A strict-correlation bound on the ground state of three electrons hopping on 7 sites of a simple cubic lattice

A finite lattice model has three spin-polarized electrons, at most one per site. The sites are A (0,1,0), B (1,1,0), C (2,1,0), D (1,0,1), E (0,1,1), F (1,1,1), G (2,1,1). The Coulomb pair energy 60/r is rounded to w = 60, 42, 35, 30, 27 at squared distances r² = 1, 2, 3, 4, 5. An attraction −w to each of B, C and G (−90 on the site itself) gives the rounded site energies v = A −117, B −192, C −210, D −119, E −99, F −162, G −192. With n_i counting the particles on site i, the Hamiltonian is Ĥ = T + Σ v_i n_i + W, where W is the total repulsion and T hops with amplitude −t = −15 along the bonds AB, AE, BC, BF, CG, DF, EF, FG. E₀ is its lowest eigenvalue.

Bounds are rounded outwards (lower ones down, upper ones up). Gaps come from the printed numbers.

The pair energies are
   B  C  D  E  F  G
A 60 30 35 60 42 27
B    60 42 42 60 42
C       35 27 42 60
D          42 60 42
E             60 30
F                60

Upper bounds. Without hopping, the best configuration (list of occupied sites) is BCG, with repulsion 60 + 42 + 60 = 162 and site energy −594, so E₀ ≤ −432. A trial vector from diagonalizing 35 states gives E₀ ≤ −453.816, with ⟨n⟩ = A 0.14, B 0.71, C 0.93, D 0.03, E 0.05, F 0.32, G 0.82. Gaps are relative to the 21.816 that hopping gains.

Lower bounds. For any potential u, Ĥ = (T + Σ (v_i + u_i) n_i) + (W − Σ u_i n_i). The first part describes free fermions, and is at least the sum of its lowest filled levels, which are rounded down here. The second is classical, and is at least its minimum over the 35 configurations.
1. Take u = 0. The filled levels sum to −227.010 − 193.820 − 190.277 = −611.107. The classical minimum is 100, at ACD. So E₀ ≥ −511.107 (gap 263%).
2. Take u = −v, which leaves bare hopping. The filled levels sum to −37.866 − 15.000 − 11.885 = −64.751. The classical minimum is 162 − 594 = −432, at BCG. So E₀ ≥ −496.751 (gap 197%).
3. Take the mean field of the trial occupations, Σ_{j≠i} w_ij ⟨n_j⟩, rounded and shifted: u = (2, 13, 4, 15, 0, 34, 3). The filled levels sum to −220.882 − 186.334 − 178.705 = −585.921. The classical minimum is 114 − 40 = 74, at ACF. So E₀ ≥ −511.921 (gap 266%).
4. Maximize over u, which is Kohn–Sham theory with the strictly correlated functional, and round: u = (0, 48, 51, 15, 3, 48, 48). The filled levels sum to −177.948 − 149.231 − 142.877 = −470.056. The classical minimum is 114 − 99 = 15, at ACF (tied with BCF, BCG, BDG, BEG, CEG and CFG). So E₀ ≥ −455.056 (gap 5.7%).

Before u is rounded, mixtures of the free ground states and of the classical minima share one density, A 0.17, B 0.69, C 0.91, D 0.04, E 0.06, F 0.33, G 0.79 (uncertified; rounding makes them total 2.99). The determinant of the filled levels is itself a trial state, with energy at most −453.4. The gap of 1.240 has two sources: the trial vector lies 0.258 above step 4's sum of levels and 0.982 above its classical minimum. Eight of the vector's likeliest configurations are
configuration | repulsion W | Σu | W − Σu above its minimum | probability
BCG | 60 + 42 + 60 = 162 | 147 | 0 | 0.496
BCF | 60 + 60 + 42 = 162 | 147 | 0 | 0.133
CFG | 42 + 60 + 60 = 162 | 147 | 0 | 0.114
ACG | 30 + 27 + 60 = 117 | 99 | 3 | 0.104
BFG | 60 + 42 + 60 = 162 | 144 | 3 | 0.040
CEG | 27 + 60 + 30 = 117 | 102 | 0 | 0.029
ACF | 30 + 42 + 42 = 114 | 99 | 0 | 0.027
BCD | 60 + 42 + 35 = 137 | 114 | 8 | 0.011

Changing the hopping, with u optimized anew and each gap relative to that hopping's gain:
t | E₀ ≥, with u = 0 | E₀ ≥, best u | E₀ ≤ | gap
1 | −494.1 | −432.10355 | −432.10001 | 3.5%
3 | −494.8 | −432.9341 | −432.9009 | 3.7%
10 | −501.9 | −442.473 | −441.984 | 4.9%
15 | −511.2 | −455.056 | −453.816 | 5.7%
30 | −552.2 | −507.45 | −503.00 | 6.3%
100 | −820.3 | −798.31 | −785.08 | 3.7%